Checking a proposed bound for the Majorana–Hubbard model on a sawtooth ring of three triangles

The γᵢ are Hermitian, with γᵢγⱼ + γⱼγᵢ = 2δᵢⱼ, and act on 8 states, of both fermion parities. A string is a Hermitian product such as iγ₁γ₂, and squares to 1. A bound on the lowest eigenvalue E₀ is claimed by adding the numbered lines. Is the proof sound, and is the claim true?
  (a) H = iγ₁γ₂ − iγ₁γ₃ − iγ₁γ₅ + iγ₁γ₆ + iγ₂γ₃ + iγ₃γ₄ − iγ₃γ₅ + iγ₄γ₅ + iγ₅γ₆ + 3γ₂γ₃γ₅γ₆
    (1) iγ₁γ₂ − iγ₁γ₃ − iγ₁γ₅ + iγ₁γ₆ + 3γ₂γ₃γ₅γ₆ ≥ −√13, as these anticommute
    (2) iγ₂γ₃ ≥ −1
    (3) iγ₃γ₄ − iγ₃γ₅ + iγ₄γ₅ + iγ₅γ₆ ≥ −2, as these anticommute
    Claim: E₀ ≥ −3 − √13
  (b) H = −iγ₁γ₂ − iγ₁γ₃ − iγ₁γ₅ − iγ₁γ₆ − iγ₂γ₃ − iγ₃γ₄ − iγ₃γ₅ − iγ₄γ₅ − iγ₅γ₆ + 2γ₁γ₂γ₃γ₆ + 2γ₁γ₃γ₅γ₆ + 2γ₂γ₃γ₄γ₅
    (1) −iγ₁γ₂ − iγ₁γ₃ − iγ₁γ₅ + 2γ₂γ₃γ₄γ₅ ≥ −√7, as these anticommute
    (2) −iγ₂γ₃ ≥ −1
    (3) −iγ₃γ₄ + 2γ₁γ₂γ₃γ₆ + 2γ₁γ₃γ₅γ₆ ≥ −3, as these anticommute
    (4) −iγ₃γ₅ − iγ₄γ₅ − iγ₅γ₆ ≥ −√3, as these anticommute
    Claim: E₀ ≥ −4 − √3 − √7

Proved bounds are rounded outwards (lower ones down, upper ones up). Percentages come from the rounded numbers as printed.

(a) Line by line:
(1) (iγ₁γ₂ − iγ₁γ₃ − iγ₁γ₅ + iγ₁γ₆ + 3γ₂γ₃γ₅γ₆)² = 13, so the minimum is −√13.
(2) (iγ₂γ₃)² = 1, so the minimum is −1.
(3) iγ₃γ₄ and iγ₅γ₆ commute, and leave the cross term 2(iγ₃γ₄)(iγ₅γ₆) = −2γ₃γ₄γ₅γ₆. The square is 4 − 2γ₃γ₄γ₅γ₆, so the minimum is −√6, not −2.
The left sides add up to H. With line (3) corrected, the argument proves only E₀ ≥ −√13 − 1 − √6 = −1 − √6 − √13 ≥ −7.0551, against the claimed −3 − √13 ≈ −6.6056.

For an upper bound, start from the state with iγ₁γ₂ = iγ₃γ₄ = iγ₅γ₆ = −1. With c = cos θ and s = sin θ, U = exp(iθG/2) has U†PU = cP + i·sPG if P anticommutes with G. Apply U in turn for
  G = iγ₂γ₄, c₁ = 3/5, s₁ = 4/5
  G = iγ₁γ₅, c₂ = 12/13, s₂ = −5/13
  G = iγ₂γ₃, c₃ = 4/5, s₃ = −3/5
  G = iγ₄γ₅, c₄ = 24/25, s₄ = −7/25
Only products of the fixed strings have nonzero means in the starting state, so ⟨iγ₁γ₂⟩ = −c₁c₂c₃ = −144/325, ⟨iγ₁γ₃⟩ = −c₁c₂s₃ = 108/325, ⟨iγ₁γ₅⟩ = −s₁c₂s₄ = 336/1625, ⟨iγ₁γ₆⟩ = s₂ = −5/13, ⟨iγ₂γ₃⟩ = −s₁ = −4/5, ⟨iγ₃γ₄⟩ = −c₁c₃c₄ − c₁s₂s₃s₄ = −3429/8125, ⟨iγ₃γ₅⟩ = c₁s₂s₃c₄ − c₁c₃s₄ = 2172/8125, ⟨iγ₄γ₅⟩ = s₁s₂ = −4/13, ⟨iγ₅γ₆⟩ = −c₂c₄ = −288/325, ⟨γ₂γ₃γ₅γ₆⟩ = −s₁c₂c₄ = −1152/1625. This gives ⟨H⟩ = −144/325 − 108/325 − 336/1625 − 5/13 − 4/5 − 3429/8125 − 2172/8125 − 4/13 − 288/325 + 3·(−1152/1625) ≤ −6.1767. That does not contradict the claim.

On any set of mutually anticommuting strings P, Σ⟨P⟩² ≤ 1, because the operator Σ⟨P⟩P has the mean Σ⟨P⟩² and squares to that same number. These inequalities can be added with weights. The weighted sets
  1 × {iγ₁γ₃, iγ₂γ₃, iγ₃γ₄, iγ₃γ₅}
  1 × {iγ₁γ₅, iγ₃γ₅, iγ₄γ₅, iγ₅γ₆}
  2 × {iγ₁γ₂, iγ₁γ₃, iγ₁γ₅, iγ₁γ₆, γ₂γ₃γ₅γ₆}
  1 × {iγ₃γ₄, iγ₄γ₅, γ₂γ₃γ₅γ₆}
add up to 2⟨iγ₁γ₂⟩² + 3⟨iγ₁γ₃⟩² + 3⟨iγ₁γ₅⟩² + 2⟨iγ₁γ₆⟩² + ⟨iγ₂γ₃⟩² + 2⟨iγ₃γ₄⟩² + 2⟨iγ₃γ₅⟩² + 2⟨iγ₄γ₅⟩² + ⟨iγ₅γ₆⟩² + 3⟨γ₂γ₃γ₅γ₆⟩² ≤ 5. By Cauchy–Schwarz, with each squared coupling divided by its coefficient in that sum,
  ⟨H⟩² ≤ 5·(1/2 + 1/3 + 1/3 + 1/2 + 1 + 1/2 + 1/2 + 1/2 + 1 + 9/3) = 245/6,
so E₀ ≥ −7√30/6 ≥ −6.3901. The claim is true, though its proof was not sound.

Hence −6.3901 ≤ E₀ ≤ −6.1767, a gap of 3.5% of the trial energy's depth below the spectrum's mean (at 0). Numerically (uncertified) E₀ ≈ −6.2466, so the lower bound has 67% of the slack.

(b) Line by line:
(1) (−iγ₁γ₂ − iγ₁γ₃ − iγ₁γ₅ + 2γ₂γ₃γ₄γ₅)² = 7, so the minimum is −√7.
(2) (−iγ₂γ₃)² = 1, so the minimum is −1.
(3) (−iγ₃γ₄ + 2γ₁γ₂γ₃γ₆ + 2γ₁γ₃γ₅γ₆)² = 9, so the minimum is −3.
(4) (−iγ₃γ₅ − iγ₄γ₅ − iγ₅γ₆)² = 3, so the minimum is −√3.
The left sides add up to H − (−iγ₁γ₆), not to H. With the missing term bounded by its size, the argument proves only E₀ ≥ −√7 − 1 − 3 − √3 − 1 = −5 − √3 − √7 ≥ −9.3779, against the claimed −4 − √3 − √7 ≈ −8.3778.

For an upper bound, start from the state with iγ₂γ₄ = −1, iγ₃γ₅ = iγ₁γ₆ = 1. Apply U in turn for
  G = iγ₃γ₄, c₁ = 3/5, s₁ = 4/5
  G = iγ₃γ₆, c₂ = 12/13, s₂ = −5/13
  G = γ₂γ₃γ₅γ₆, c₃ = 24/25, s₃ = 7/25
  G = iγ₄γ₅, c₄ = 24/25, s₄ = −7/25
Then ⟨iγ₁γ₂⟩ = c₁s₃ = 21/125, ⟨iγ₁γ₃⟩ = −s₂c₃ = 24/65, ⟨iγ₁γ₅⟩ = s₁s₃c₄ = 672/3125, ⟨iγ₁γ₆⟩ = c₂c₃ = 288/325, ⟨iγ₂γ₃⟩ = s₁c₂ = 48/65, ⟨iγ₃γ₄⟩ = −s₂s₃c₄ − c₁c₂s₄ = 84/325, ⟨iγ₃γ₅⟩ = c₁c₂c₄ − s₂s₃s₄ = 163/325, ⟨iγ₄γ₅⟩ = s₁c₃ = 96/125, ⟨iγ₅γ₆⟩ = −c₁s₂c₄ − c₂s₃s₄ = 2388/8125, ⟨γ₁γ₂γ₃γ₆⟩ = −s₁c₃ = −96/125, ⟨γ₁γ₃γ₅γ₆⟩ = −c₁c₃c₄ = −1728/3125, ⟨γ₂γ₃γ₄γ₅⟩ = −c₂c₃ = −288/325. This gives ⟨H⟩ = −21/125 − 24/65 − 672/3125 − 288/325 − 48/65 − 84/325 − 163/325 − 96/125 − 2388/8125 + 2·(−96/125) + 2·(−1728/3125) + 2·(−288/325) ≤ −8.6130. That is below the claimed bound, so the claim is false.

Hence −9.3779 ≤ E₀ ≤ −8.6130, a gap of 8.9% of the trial energy's depth below the spectrum's mean (at 0). Numerically E₀ ≈ −8.6485, so the lower bound has 95% of the slack.